Handy–Bessis bounds for the well 0.25 exp(2x) + 5 exp(x) + 6 exp(−x) + exp(−2x)

A particle on the whole line has H = ½p² + V, with V = 0.25 exp(2x) + 5 exp(x) + 6 exp(−x) + exp(−2x) and ħ = m = 1. Bound the lowest level, E₀.

Bounds, including derived ones, are rounded outwards (lower ones down, upper ones up). Widths and widening factors come from the printed numbers.

In z = eˣ the potential is 0.25z² + 5z + 6z⁻¹ + z⁻², and a prime is d/dx = z d/dz. The lowest state has no node, so μₜ = ∫zᵗψ dx are the moments of a positive measure. For a test function h, (H − E)h = R with
  R = −0.5h″ + (0.25z² + 5z + 6z⁻¹ + z⁻² − E)h.
At E = E₀, ∫Rψ dx = 0. Taking h = zᵗ for any integer t gives
  0.25μₜ₊₂ + 5μₜ₊₁ − [0.5t² + E]μₜ + 6μₜ₋₁ + μₜ₋₂ = 0
With μ₀ = 1, in terms of E, μ₁, μ₋₁ and μ₂,
  μ₋₂ = E − 5μ₁ − 6μ₋₁ − 0.25μ₂
  μ₋₃ = −5 − 6E + 29.75μ₁ + 36.5μ₋₁ + Eμ₋₁ + 1.5μ₂
  μ₃ = −24 + 2μ₁ + 4Eμ₁ − 4μ₋₁ − 20μ₂
  μ₋₄ = 29.75 + 38E + E² − 188.5μ₁ − 5Eμ₁ − 236μ₋₁ − 12Eμ₋₁ − 9.5μ₂ − 0.25Eμ₂

Their Hankel matrix must be positive, also when weighted by z. Where that fails, some h has R > 0, which the integral above forbids at E₀. At E = 13,
  h = z² − 8z + 20.8 − 13.6z⁻¹ + 3z⁻²
  h″ = 4z² − 8z − 13.6z⁻¹ + 12z⁻²
  R = 0.25z⁴ + 3z³ − 49.8z² + 214.6z − 384.65 + 315.4z⁻¹ − 105.8z⁻² + 4.4z⁻³ + 3z⁻⁴
R is positive for z > 0, with minimum 0.14 at z ≈ 1.13. As h > 0 too, the local energy E + R/h exceeds E, and E₀ > 13 (Barta).
At E = 13.6,
  h = z⁴ − 23z³ + 200z² − 807z + 1572 − 1344z⁻¹ + 573z⁻² − 120z⁻³ + 10z⁻⁴
  h″ = 16z⁴ − 207z³ + 800z² − 807z − 1344z⁻¹ + 2292z⁻² − 1080z⁻³ + 160z⁻⁴
  R = 0.25z⁶ − 0.75z⁵ − 86.6z⁴ + 1220.55z³ − 6899z² + 20079.7z − 32597.95 + 30410.4z⁻¹ − 16028.3z⁻² + 4316z⁻³ − 363z⁻⁴ − 60z⁻⁵ + 10z⁻⁶
R is positive for z > 0, with minimum 0.92 at z ≈ 1.05. Also h > 0, so E₀ > 13.6.
At E = 15.6,
  h = z³ − 13z² + 62z − 122 + 89.4z⁻¹ − 27z⁻² + 3z⁻³
  h″ = 9z³ − 52z² + 62z + 89.4z⁻¹ − 108z⁻² + 27z⁻³
  R = 0.25z⁵ + 1.75z⁴ − 69.6z³ + 514.3z² − 1662.85z + 2702.45 − 2243.59z⁻¹ + 904.6z⁻² − 132.9z⁻³ − 9z⁻⁴ + 3z⁻⁵
R is positive for z > 0, with minimum 0.22 at z ≈ 2.10. Here h changes sign at z ≈ 0.533 and 2.73. Kept only where h < 0, so that hR < 0, the test function is a trial state of energy below E, so E₀ < 15.6.
The table has the best bounds found as more moments are used, each with an exactly checked h. Diagonalization guides the search for E. The interval's width is relative to the first excitation energy, E₁ − E₀ ≈ 4.13.

moments | matrix size | E₀ | width | seconds
z⁻² to z² | 3 | ≥ 12.0 | — | 0.01
z⁻³ to z³ | 4 | ≥ 12.0 | — | 0.03
z⁻⁴ to z⁴ | 5 | ≥ 13.1 | — | 0.03
z⁻⁵ to z⁵ | 6 | [13.1, 15.2] | 0.51 | 0.04
z⁻⁶ to z⁶ | 7 | [13.76, 15.2] | 0.35 | 0.05
z⁻⁷ to z⁷ | 8 | [13.76, 14.27] | 0.12 | 0.05
z⁻⁸ to z⁸ | 9 | [13.97, 14.27] | 0.073 | 0.06
z⁻¹⁰ to z¹⁰ | 11 | [14.035, 14.110] | 0.018 | 0.1
z⁻¹² to z¹² | 13 | [14.052, 14.074] | 0.0053 | 0.2
z⁻¹⁴ to z¹⁴ | 15 | [14.0579, 14.0643] | 0.0015 | 0.2
z⁻¹⁶ to z¹⁶ | 17 | [14.0595, 14.0616] | 5.1×10⁻⁴ | 0.3

With moments from z⁻⁸ to z⁸: leaving out the matrix weighted by z widens the interval to [12.5, 16.2], by a factor of 12.

Let E* be the lowest level for V = 0.25 exp(2x) + 2.5 exp(x) + 6 exp(−x) + exp(−2x). With test functions h,
  R = −0.5h″ + (0.25z² + 2.5z + 6z⁻¹ + z⁻² − E)h
  0.25μₜ₊₂ + 2.5μₜ₊₁ − [0.5t² + E]μₜ + 6μₜ₋₁ + μₜ₋₂ = 0
  μ₋₂ = E − 2.5μ₁ − 6μ₋₁ − 0.25μ₂
  μ₋₃ = −2.5 − 6E + 14.75μ₁ + 36.5μ₋₁ + Eμ₋₁ + 1.5μ₂
  μ₃ = −24 + 2μ₁ + 4Eμ₁ − 4μ₋₁ − 10μ₂
At E = 9.4,
  h = z² − 13z + 53 − 40z⁻¹ + 10z⁻²
  h″ = 4z² − 13z − 40z⁻¹ + 40z⁻²
  R = 0.25z⁴ − 0.75z³ − 30.65z² + 257.2z − 672.7 + 726z⁻¹ − 301z⁻² + 20z⁻³ + 10z⁻⁴
R is positive for z > 0, with minimum 0.96 at z ≈ 1.47. Also h > 0, so E* > 9.4.
At E = 12,
  h = z³ − 16z² + 96z − 239 + 212z⁻¹ − 76z⁻² + 10z⁻³
  h″ = 9z³ − 64z² + 96z + 212z⁻¹ − 304z⁻² + 90z⁻³
  R = 0.25z⁵ − 1.5z⁴ − 32.5z³ + 410.25z² − 1839.5z + 3939 − 4175.5z⁻¹ + 2122z⁻² − 409z⁻³ − 16z⁻⁴ + 10z⁻⁵
R is positive for z > 0, with minimum 1.5 at z ≈ 0.821. Here h changes sign at z ≈ 0.640 and 3.74, so E* < 12.
Moments from z⁻¹⁶ to z¹⁶ put E* in [10.53482, 10.5362], and E* − E₀ in [−3.52678, −3.52330].